Boundary terms in a cluster bound for the spinless t–V model on the honeycomb bilayer at n = 1/4

Spinless fermions move on an infinite two-dimensional lattice with sites A, B, C and D in each cell. Each cell's bonds, with the far end's cell offset in brackets, are of two types:
  α: A–B, C–D, B–A(1,0), D–C(1,0), B–A(0,1), D–C(0,1)
  β (between the layers): A–C, B–D
Each site has four bonds.

  H = Σ_bonds [−t T_ij + V n_i n_j],

with T_ij = c†_i c_j + h.c. and n_i = c†_i c_i. Here t = 1 and V = 1.5. There are n = 1/4 fermions per site, or 1 per cell, and e is the ground-state energy per site.

Take the cluster A01 B01 D01 A02 B10 A11 B11 C11, with sites numbered 1 to 8 in that order. Sites are named by position, so B10 is site B of cell (1,0). Which equalities between the means of equivalent operators raise its lower bound on e most, once the weights of H's own terms are optimized?

Bounds are rounded outwards (lower ones down, upper ones up). Gaps and percentages come from the printed numbers.

Averaging a ground state over the lattice's symmetries keeps its energy and gives equivalent terms equal means. All sites are equivalent. So if a cluster operator h has the same total coefficient, for each type of term, as one cell of H − μ Σ n_i, then 4e − μ = ⟨h⟩, which is at least the lowest level λ of h over all sectors of particle number. Each bound has its own best μ, and a cluster's means refer to a mixture of the lowest states of h with the right density. The cluster has the bonds α 12 24 26 38 56 67, β 23 68. Equal weights give
  h = −(T_12 + T_23 + T_24 + T_26 + T_38 + T_56 + T_67 + T_68) + 1.5(n_1 n_2 + n_2 n_3 + n_2 n_4 + n_2 n_6 + n_3 n_8 + n_5 n_6 + n_6 n_7 + n_6 n_8) − μ[0.5(n_1 + n_2 + n_3 + n_4 + n_5 + n_6 + n_7 + n_8)],
and e ≥ −0.8303 at μ ≈ −0.29. The largest sector has 70 states. Some of the means that should agree are (uncertified)
  T_12 0.548, T_26 0.159, T_38 0.196;
  n_1 n_2 0.007, n_2 n_6 0.129, n_3 n_8 0.012;
  n_1 0.213, n_2 0.395, n_3 0.178.
The optimized weights, at μ = −0.89, round to
  h = −2.71(T_12 + T_24 + T_56 + T_67)/4 − 2.58 T_26 − 0.71 T_38 − 2(T_23 + T_68)/2 + 7.47(n_1 n_2 + n_2 n_4 + n_5 n_6 + n_6 n_7)/4 + 1.23 n_2 n_6 + 0.3 n_3 n_8 + 3(n_2 n_3 + n_6 n_8)/2 − 0.19(n_1 + n_4 + n_5 + n_7)/4 + 3.6(n_2 + n_6)/2 + 0.15(n_3 + n_8)/2.
With 0, 1, 2, … fermions the lowest levels are about 0.00, −1.990, −1.987, −1.986, −1.77, −1.56, −0.51, 4.50, 15.56. The proved minimum gives e ≥ [−1.9904 − 0.89]/4 = −0.7201. A separate certificate, not shown, has less rounded coefficients, and its own minimum over all particle numbers gives −0.7195.

Upper bounds come from trial states. Uncorrelated sites, filled at random, have energy 0.1875. A Hartree–Fock state with about equal densities on all sites gives e ≤ −0.5467. Separate strips holding 11/12 of the bonds, in matrix-product states of bond dimension 120, give e ≤ −0.5363. A gap is the distance from a lower bound to −0.5467, relative to the energy 0.1875 + 0.5467 = 0.7342 gained over the uncorrelated sites.

If operators F and G are equivalent in the lattice, a multiple of F − G may be added to h, and the best one forces ⟨F⟩ = ⟨G⟩. Below, operators are averaged over the permutations generated by (5 7), (1 4) and (1 5)(2 6)(3 8)(4 7). For the five types of operator whose means disagree most, among simple ones on up to three orbitals, imposing just the most violated relation gives
  T_14 − T_16, with mean 0.441: e ≥ −0.6787;
  n_2 T_57 − n_1 T_46, with mean 0.132: e ≥ −0.6923;
  n_3 T_14 − n_3 T_16, with mean 0.124: e ≥ −0.7063;
  n_2 T_14 − n_2 T_16, with mean 0.083: e ≥ −0.6839;
  n_2 T_56 − n_1 T_24, with mean 0.073: e ≥ −0.6949.
Each step below makes such trials and keeps the best, reoptimizing all coefficients. An arrow is a translation, and ~ another symmetry.
step | F | G | their sites | ⟨F⟩, ⟨G⟩ before | both after | lower bound | its rise as a share of the starting gap
1 | T_14 | T_16 | A01 A02 ~ A01 A11 | 0.500, 0.059 | 0.150 | −0.6787 | 24%
2 | n_3 T_16 | n_3 T_14 | D01 A01 A11 ~ D01 A01 A02 | 0.012, −0.069 | 0.002 | −0.6752 | 2.0%
3 | n_1 T_26 | n_1 T_24 | A01 B01 A11 ~ A01 B01 A02 | 0.065, 0.029 | 0.052 | −0.6727 | 1.4%
4 | T_28 | T_13 | B01 C11 ~ A01 D01 | 0.256, 0.245 | 0.256 | −0.6724 | 0.2%
5 | n_3 T_28 | n_2 T_13 | D01 B01 C11 ~ B01 A01 D01 | 0.0004, −0.005 | −0.003 | −0.6719 | 0.3%
6 | n_2 T_58 | n_1 T_36 | B01 B10 C11 ~ A01 D01 A11 | 0.052, 0.039 | 0.049 | −0.6713 | 0.3%
7 | n_1 T_46 | n_2 T_57 | A01 A02 A11 ~ B01 B10 B11 | 0.026, 0.019 | 0.023 | −0.6713 | 0%
8 | n_1 T_28 | n_3 T_58 | A01 B01 C11 ~ D01 B10 C11 | 0.052, 0.049 | 0.049 | −0.6712 | 0.1%

Optimizing the weights of H's terms imposes 6 relations and gives −0.7195. Whole families add to that:
family | more relations | lower bound | share of that gap closed
+ n_k T_ij | 16 | −0.6762 | 25%
+ T_ij | 2 | −0.6787 | 24%
+ n_i n_j | 2 | −0.7090 | 6.1%
+ n_k n_i n_j | 5 | −0.7183 | 0.7%
+ the families on up to two orbitals together | 4 | −0.6756 | 25%
+ the families on up to three orbitals together | 25 | −0.6705 | 28%
The single families' largest mismatches at the optimized weights are n_2 T_57 0.132 against n_1 T_46 0.000; T_14 0.500 against T_16 0.059; n_1 n_6 0.066 against n_1 n_4 0.000; n_1 n_3 n_6 0.006 against n_1 n_3 n_4 0.000.
The last row took 0.3 s from a warm start, and the eight chosen relations reach 99% of its gain over their starting point.

The gap 0.1238 of the best bound splits among the terms of H by the difference of their uncertified means:
term | coefficient per site | mean in the bound | in the best trial state | part of the gap
T_ij on α bonds | −1.5 | 0.35171 | 0.29076 | 0.0914
n_i n_j on α bonds | 2.25 | 0.01928 | 0.04137 | 0.0497
T_ij on β bonds | −0.5 | 0.39409 | 0.43135 | −0.0186
n_i n_j on β bonds | 0.75 | 0.01441 | 0.01598 | 0.0012
These approximate parts add up to 0.1237.

Result: −0.6705 ≤ e ≤ −0.5467, a gap of 17%. The lower bound comes from adding the families on up to three orbitals together, by a separate certificate that is not shown.